An off-centre donor in a parabolic dot

The confinement has ω_x = 2, ω_y = 2 and ω_z = 2. In effective atomic units and without spin, H = ½p² + 2x² + 2y² + 2(z − 2)² − 1/r. Enclose E, the lowest level with L_z = m = 2, in the 3D continuum.

Bounds, including intermediate ones, are rounded outwards (lower ones down, upper ones up), and each ε up to which W ≥ 0 is proved is rounded down. Gaps and percentages come from the printed numbers.

Expanded, H = H₀ − 1/r with H₀ = ½p² + 2ρ² + 2z² − 8z + 8, where ρ² = x² + y². Its transverse frequency is 2. Its spectrum in the sector starts at E₀ = 3·2 + 0.5·2 = 7.

Dropping the harmonic terms leaves the Coulomb level n = 3, so E ≥ −1/18. The tangent 2ρ² ≥ 3.9191 − 1.92/ρ² turns |m| = 2 into 0.4 and n into 1.4, so dropping the well in z, E ≥ 3.6639. Giving 0.06p² to the attraction puts its level n = 3 at −(1/18)/0.12. Then H₀ − 0.06p² starts at 7·√0.88 ≥ 6.5665. Together, E ≥ 6.1035. From above, the trial function r² e^(−λr) with nℓ = 3d has ⟨H⟩ = 0.5λ² − (1/3)λ + 8 + 28/λ², and λ = 2.8 gives E ≤ 14.5581.

To prove E ≥ ε, show that H − ε has no negative eigenvalue. For a share t of the kinetic energy, write H − ε = [t(p² + λ²)/2 − 1/r] + W. The bracket is diagonal in the Sturmians, which are Coulomb functions with the common exponent λ and ⟨1/r⟩ = 1. Its entries are tλn − 1, with n = radial nodes + ℓ + 1, so only the first few are negative. If W ≥ 0, then W ≥ WP(PWP)⁻¹PW for any projector P (Aronszajn), and with P on a few Sturmians that leaves a finite matrix. For one function φ, with w = ⟨s, Wφ⟩ on each Sturmian s, the determinant changes sign, so that one negative eigenvalue is lifted, if ⟨φ, Wφ⟩ + Σw²/(tλn − 1) < 0. Sturmians left out of a table have w = 0.

Take t = 0.075, λ = 3.5 and ε = 6.27. Then H₀ − 0.0375p² starts at 7·√0.925 ≥ 6.7323. That is at least ε + tλ²/2 = 6.729375, so W ≥ 0. For the single Sturmian φ with nℓ = 3d,
  Wφ = [9.7125/r − 4.395 + 2ρ² + 2z² − 8z]φ.
The table has each operator's element between s and φ at λ = 1. By scaling, w is their sum with the weights −4.395/3.5 ≈ −1.2557, 2/3.5³ ≈ 0.046647, 2/3.5³ ≈ 0.046647 and −8/3.5² ≈ −0.65306, plus 9.7125 for s = φ.
s (nℓ) | overlap | ρ² | z² | z | w | tλn − 1 | w²/(tλn − 1)
3d | 3 | 36 | 6 | 0 | 7.905 | −0.2125 | −294.1
4d | −√6/2 | −18√6 | −3√6 | 0 | −0.8616 | 0.05 | 14.85
4f | 0 | 0 | 0 | 2√6 | −3.199 | 0.05 | 204.7
5d | 0 | 36√21/7 | 6√21/7 | 0 | 1.283 | 0.3125 | 5.267
5f | 0 | 0 | 0 | −√3 | 1.131 | 0.3125 | 4.093
5g | 0 | −30√7/7 | 30√7/7 | 0 | 0 | 0.3125 | 0
6d | 0 | −9√14/7 | −3√14/14 | 0 | −0.2618 | 0.575 | 0.1192
6g | 0 | 3√70/7 | −3√70/7 | 0 | 0 | 0.575 | 0
The last column and ⟨φ, Wφ⟩ = 7.905 add up to −57 < 0. That lifts the bracket's only negative entry, so E ≥ 6.27.

Now P takes all Sturmians with n ≤ N. The upper bound is Rayleigh–Ritz's in the same shells, with its own λ, and both are checked in interval arithmetic.
N | functions | λ | t | lower | upper | gap/binding | seconds, given λ
3 | 1 | 3.5 | 0.075 | 6.27 | 14.6 | 19 | 0.01
4 | 3 | 3.5 | 0.062 | 6.39 | 11.2 | 11 | 0.01
5 | 6 | 3.5 | 0.055 | 6.46 | 9.3 | 6.3 | 0.01
7 | 15 | 4 | 0.041 | 6.526 | 7.36 | 1.9 | 0.01
9 | 28 | 4 | 0.03923 | 6.547 | 6.75 | 0.45 | 0.02
12 | 55 | 4 | 0.03885 | 6.5518 | 6.566 | 0.032 | 0.03
16 | 105 | 5 | 0.02794 | 6.552267 | 6.55246 | 4.3e-4 | 0.09
22 | 210 | 6 | 0.0208 | 6.5522932 | 6.55230115 | 1.8e-5 | 0.3
30 | 406 | 8 | 0.012 | 6.55230102186 | 6.55230102244 | 1.3e-9 | 0.4
The binding energy obeys 0.44769897756 ≤ E₀ − E ≤ 0.44769897814, and relative gaps use its lower end. The earlier lower bounds fall short of the best upper one by 1480% (free atom), 645% (tangent), 100% (shared kinetic energy) and 63% (one-function projection). For a host like InP (mass 0.08, permittivity 12.5) the energy unit is 13.9 meV, so this level lies about 6.22 meV below E₀.

Keeping only the lowest angular momenta, at N = 22 and the same λ, with t searched afresh:
max ℓ | its weight in ψ at N = 30 (uncertified) | lower | upper
2 | 0.0556 | 6.09 | 14.2
3 | 0.1764 | 6.26 | 10.9
4 | 0.2559 | 6.37 | 9.0
5 | 0.2333 | 6.47 | 7.9
6 | 0.1531 | 6.520 | 7.18

At N = 22 and λ = 6, a small t leaves more Sturmians with tλn < 1, and a large t makes W ≥ 0 fail sooner:
t | 1/(tλ) | W ≥ 0 is proved up to ε = | lower
0.002 | 83.3 | 6.9569 | none found
0.005 | 33.3 | 6.8924 | none found
0.01 | 16.7 | 6.7849 | 6.552258
0.0208 | 8.01 | 6.5524 | 6.5522932
0.041 | 4.07 | 6.1169 | 6.116

The best Ritz function's moments (uncertified), with the first trial's in brackets, are ⟨1/r⟩ ≈ 0.452 (0.933), ⟨ρ²⟩ ≈ 1.48 (1.53), ⟨z²⟩ ≈ 4.08 (0.255) and ⟨z⟩ ≈ 1.96 (0).

Other levels, bounded the same way:
sector | level | lower | upper | level − E ≥ | ≤
m = 0 | 1 | 2.49041 | 2.49042 | −4.06190 | −4.06188
m = 1 | 1 | 4.52511 | 4.52512 | −2.02720 | −2.02718

Varying the offset, which leaves E₀ the same:
offset | binding at least | at most
0.2 | 0.85751 | 0.85752
1.2 | 0.62875 | 0.62878
2 | 0.44769 | 0.44770
2.6 | 0.35968 | 0.35969